Quantum Max Cut on a graph with 13 vertices and 20 edges

On 13 qubits, hᵢⱼ = (1 − SWAPᵢⱼ)/2 projects on a singlet. Bound the top eigenvalue λ of Σ hᵢⱼ over the 20 edges 1–2, 1–9, 2–3, 2–4, 2–8, 3–4, 3–5, 4–5, 5–6, 5–9, 6–7, 7–8, 7–10, 8–9, 9–10, 9–13, 10–11, 11–12, 11–13, 12–13.

Bounds are rounded outwards (lower ones down, upper ones up). Percentages come from the printed bounds, and the share of λ that the matching achieves is rounded down.

Any state's score bounds λ from below. A maximum cut, {1,3,4,6,8,10,12,13} | {2,5,7,9,11}, misses 3–4, 5–9, 12–13, and scores 17/2 as a product state. Singlets on the matching 2–8, 3–4, 5–6, 7–10, 9–13, 11–12 leave 1/4 on the other edges, and score 6 + 14/4 = 9.5.

From above, a star of d edges has Σh ≤ (d+1)/2, so the positive parts of 2⟨h⟩ − 1 form a fractional matching. Its dual, yᵢ + yⱼ ≥ 1 with y = 1/2 on every vertex, gives λ ≤ (20 + 6.5)/2 = 13.25.

Squares of Hermitian operators are nonnegative, and expand by h² = h and {hᵢⱼ, hᵢₖ} = (hᵢⱼ + hᵢₖ − hⱼₖ)/2.
  (6 − 3(h₁,₂ + h₂,₈) − 2(h₂,₃ + h₂,₄))² = 36 − 16.5(h₁,₂ + h₂,₈) − 12(h₂,₃ + h₂,₄) − 3(h₁,₃ + h₁,₄ + h₃,₈ + h₄,₈) − 4.5h₁,₈ − 2h₃,₄, weight 17
  (3 − (h₃,₅ + h₄,₅ + h₅,₉) − 2h₅,₆)² = 9 − 3(h₃,₅ + h₄,₅ + h₅,₉) − 5h₅,₆ − 0.5(h₃,₄ + h₃,₉ + h₄,₉) − (h₃,₆ + h₄,₆ + h₆,₉), weight 42
  (3 − 2(h₅,₆ + h₆,₇))² = 9 − 6(h₅,₆ + h₆,₇) − 2h₅,₇, weight 12
  (4 − 2h₆,₇ − 3h₇,₈ − h₇,₁₀)² = 16 − 8h₆,₇ − 10.5h₇,₈ − 4.5h₇,₁₀ − 3h₆,₈ − h₆,₁₀ − 1.5h₈,₁₀, weight 26
  (5 − 2(h₁,₉ + h₈,₉ + h₉,₁₃) − (h₅,₉ + h₉,₁₀))² = 25 − 10(h₁,₉ + h₈,₉ + h₉,₁₃) − 5.5(h₅,₉ + h₉,₁₀) − (h₁,₅ + h₁,₁₀ + h₅,₈ + h₅,₁₃ + h₈,₁₀ + h₁₀,₁₃) − 2(h₁,₈ + h₁,₁₃ + h₈,₁₃) − 0.5h₅,₁₀, weight 28
  (10 − 4h₇,₁₀ − 3h₉,₁₀ − 8h₁₀,₁₁)² = 100 − 42h₇,₁₀ − 33h₉,₁₀ − 68h₁₀,₁₁ − 6h₇,₉ − 16h₇,₁₁ − 12h₉,₁₁, weight 4
  (3 − 2(h₂,₃ + h₂,₄ + h₃,₄))² = 9 − 6(h₂,₃ + h₂,₄ + h₃,₄), weight 13
  (3 − 2(h₃,₄ + h₃,₅ + h₄,₅))² = 9 − 6(h₃,₄ + h₃,₅ + h₄,₅), weight 26
  (3 − 2(h₁₁,₁₂ + h₁₁,₁₃ + h₁₂,₁₃))² = 9 − 6(h₁₁,₁₂ + h₁₁,₁₃ + h₁₂,₁₃), weight 47
The weighted sum is ≥ 0, with constant 17×36 + 42×9 + 12×9 + 26×16 + 28×25 + 4×100 + 13×9 + 26×9 + 47×9 = 3388. Dropping non-edges, each coefficient of −h should reach 282:
  1–2: 17×16.5 = 280.5, short by 1.5
  1–9: 28×10 = 280, short by 2
  2–3, 2–4: 17×12 + 13×6 = 282
  2–8: 17×16.5 = 280.5, short by 1.5
  3–4: 17×2 + 42×0.5 + 13×6 + 26×6 = 289
  3–5, 4–5: 42×3 + 26×6 = 282
  5–6: 42×5 + 12×6 = 282
  5–9: 42×3 + 28×5.5 = 280, short by 2
  6–7: 12×6 + 26×8 = 280, short by 2
  7–8: 26×10.5 = 273, short by 9
  7–10: 26×4.5 + 4×42 = 285
  8–9: 28×10 = 280, short by 2
  9–10: 28×5.5 + 4×33 = 286
  9–13: 28×10 = 280, short by 2
  10–11: 4×68 = 272, short by 10
  11–12: 47×6 = 282
  11–13: 47×6 = 282
  12–13: 47×6 = 282
Since h ≤ 1, λ ≤ (3388 + 32)/282 < 12.1277.

Diagonalization certifies 11.0353 ≤ λ ≤ 11.0354. Measured from the lower end, the stars are 20% off and these squares 9.9%. At level k of a hierarchy, a semidefinite program finds the best sum of squares of degree-k polynomials in Paulis or swaps:
  Pauli level 1 (67 moments): λ ≤ 15.8842, 44% off
  swap level 1 (1662 moments, 2 s): λ ≤ 11.3350, 2.7% off
  Pauli level 2 (1662 moments, 3 s): λ ≤ 11.1757, 1.3% off

Uncertified ⟨h⟩ at swap level 1 (in brackets, the top eigenstate), for one edge of each symmetry class: 0.65 (0.56) on 1–2, 0.67 (0.71) on 1–9, 0.52 (0.62) on 2–3, 0.59 (0.56) on 2–8, 0.40 (0.00) on 3–4, 0.53 (0.69) on 3–5, 0.70 (0.58) on 5–6, 0.37 (0.22) on 5–9, 0.66 (0.71) on 6–7, 0.67 (0.63) on 7–8, 0.57 (0.52) on 7–10, 0.58 (0.61) on 8–9, 0.49 (0.52) on 9–10, 0.58 (0.51) on 9–13, 0.82 (0.84) on 10–11, 0.27 (0.11) on 11–12, 0.48 (0.47) on 11–13, 0.73 (0.87) on 12–13.

By the printed squares alone, the matching achieves 9.5/12.1277 ≥ 78.3% of λ.